Three biased qubits on a chain with XY exchange, and one mode with transverse coupling

With Pauli matrices X, Y, Z and an untruncated oscillator a, in units of a's quantum,
H = 0.5(X₁ + X₂ + X₃) + X₁X₂ + Y₁Y₂ + X₂X₃ + Y₂Y₃ + a†a + (0.2(X₁ + X₃) − 0.4X₂)(a + a†).
Bound the ground energy E from below, by sums of squares and by constraints on the ground state's moments.

Bounds are rounded outwards (lower ones down, upper ones up). Gaps and percentages come from the printed numbers, unless stated otherwise.

H is real and commutes with X₁X₂X₃ and the relabelling (3 → 1, 1 → 3). A Ritz state with up to 10 quanta gives E ≤ −3.67480369, which is S ≈ 0.376 below the uncoupled level at −3.299. Dropping the square A†A with A = 0.2(X₁ + X₃) − 0.4X₂ + a leaves −0.24 + 0.5(X₁ + X₂ + X₃) + 1.16(X₁X₂ + X₂X₃) + Y₁Y₂ + Y₂Y₃ − 0.08X₁X₃, so E ≥ −3.8303, a gap of 0.41 S.

Any other squares A†A may be dropped too, if what remains acts on the qubits alone. Letting A combine a, a† and qubit operators of the same symmetry gives −3.6792, closing 97% of that gap. Further terms in A, the best pair first, with the runners-up in brackets:
X₂a and X₂a†: −3.67544, 99.6% closed (in their place, the pair with X₁X₃a would reach about −3.67544 and that with Z₁X₂Z₃a −3.67760).

Pruned and rounded, such a certificate is H = R + Σ Qᵢⱼvᵢ†vⱼ, with Q positive semidefinite and given by its lower triangle:
v = (X₁ + X₃, X₂, i(Y₁Z₂ + Z₂Y₃), i(Z₁Y₂ + Y₂Z₃), X₁Z₂Z₃ + Z₁Z₂X₃, a, a†),
Q = [0.046; −0.031, 0.611; 0, 0.155, 0.042; 0.001, −0.334, −0.088, 0.19; −0.026, −0.237, −0.067, 0.144, 0.126; 0.206, −0.27, −0.035, 0.076, −0.062, 0.967; −0.006, −0.13, −0.035, 0.076, 0.062, 0, 0.033].
Expanding reproduces H's terms with oscillators, here up to adjoints and relabelling:
X₁a: 0.206 − 0.006 = 0.2
X₂a: −0.27 − 0.13 = −0.4
a†a: 0.967 + 0.033 = 1
iY₁Z₂a: 0.035 − 0.035 = 0
iZ₁Y₂a: −0.076 + 0.076 = 0
X₁Z₂Z₃a: −0.062 + 0.062 = 0
What remains is R = −1.452 + 0.5(X₁ + X₂ + X₃) + 0.95(X₁X₂ + X₂X₃) + 0.688(Y₁Y₂ + Y₂Y₃) − 0.616(Z₁Z₂ + Z₂Z₃) + 0.176X₁X₃ − 0.336Y₁Y₃ − 0.648Z₁Z₃, whose lowest eigenvalue gives E ≥ −3.698. This short version closes 85% of the first gap.

Allowing every A that is linear in the oscillator is the same as minimizing ⟨H⟩ over moments of degree 2 with all ⟨A†A⟩ ≥ 0, and gives −3.674838. An eigenstate also has ⟨[H, O]⟩ = 0, which that optimum violates. Of the most violated cases, these four gain most, with shares from unrounded bounds:
[H, X₂a²] = 0.8a − 0.4(X₁X₂a + X₂X₃a) − 2X₂a² − 2i(Y₁Z₂a² + Z₂Y₃a²) has the mean 0.0032. Imposed alone, it closes 2.6% of what is left.
[H, X₁X₃a²] = −0.4(X₁a + X₃a) + 0.8X₁X₂X₃a − 2X₁X₃a² − 2i(X₁Y₂Z₃a² + Z₁Y₂X₃a²) has the mean 0.0032. Imposed alone, it closes 2.6% of what is left.
[H, X₁X₂a²] = 0.8X₁a − 0.4X₂a − 0.4X₁X₂X₃a − 2X₁X₂a² − 2iX₁Z₂Y₃a² has the mean −0.0018. Imposed alone, it closes 1.4% of what is left.
[H, X₁a²] = −0.4a + 0.8X₁X₂a − 0.4X₁X₃a − 2X₁a² − 2iZ₁Y₂a² has the mean −0.0018. Imposed alone, it closes 1.4% of what is left.
A ground state has ⟨O†[H, O]⟩ ≥ 0 as well, since O cannot lower its energy. One case limits the fourth moment:
O = a²: ⟨0.4(X₁a†²a + X₃a†²a) − 0.8X₂a†²a + 2a†²a²⟩ ≤ 0.

In the table O runs over the products whose commutator fits the degree, and ⟨Oᵢ†[H, Oⱼ]⟩ is a positive matrix. A row keeps the bound from a subset of its constraints if that came out higher.
constraints | moments | lower bound | gap/S | time
degree 2: squares | 67 | −3.674838 | 9.1e-5 | 20 ms
and [H, O] | 67 | −3.6748136 | 2.6e-5 | 30 ms
and O†[H, O] | 67 | −3.6748136* | 2.6e-5 | 0.1 s
degree 4: squares alone | 161 | −3.674838 | 9.1e-5 | 0.1 s
and O†[H, O] for O = a² | 161 | −3.6748061 | 6.4e-6 | 0.1 s
and [H, O] | 161 | −3.67480452 | 2.2e-6 | 0.1 s
and O†[H, O] | 161 | −3.67480452* | 2.2e-6 | 2 s
*Proved, but the solver was too inaccurate to tell whether these constraints give more.
Squares of degree 4 alone gain nothing, as their quartic terms cannot cancel. The solver's residuals are bounded with the ground state's ‖aᵏψ‖ ≤ 0.8ᵏ, which follows from taking those powers for O. Maximizing ⟨H⟩ under the last row's constraints gives E ≤ −3.6748020 with no trial state.

With ⟨H⟩ held below the Ritz bound, the sixth row encloses these moments of the equal mixture of ground states:
moment | first row's optimum (uncertified) | proved
⟨X₁⟩ | −0.850 | [−0.8501, −0.8500]
⟨X₂⟩ | 0.721 | [0.7209, 0.7210]
⟨X₁X₂⟩ | −0.850 | [−0.8501, −0.8500]
⟨Y₁Y₂⟩ | −0.511 | [−0.5113, −0.5112]
⟨X₁a⟩ | −0.568 | [−0.5684, −0.5683]
⟨X₂a⟩ | 0.516 | [0.5156, 0.5157]
⟨a²⟩ | 0.434 | [0.4336, 0.4337]
⟨a†a⟩ | 0.405 | [0.4046, 0.4047]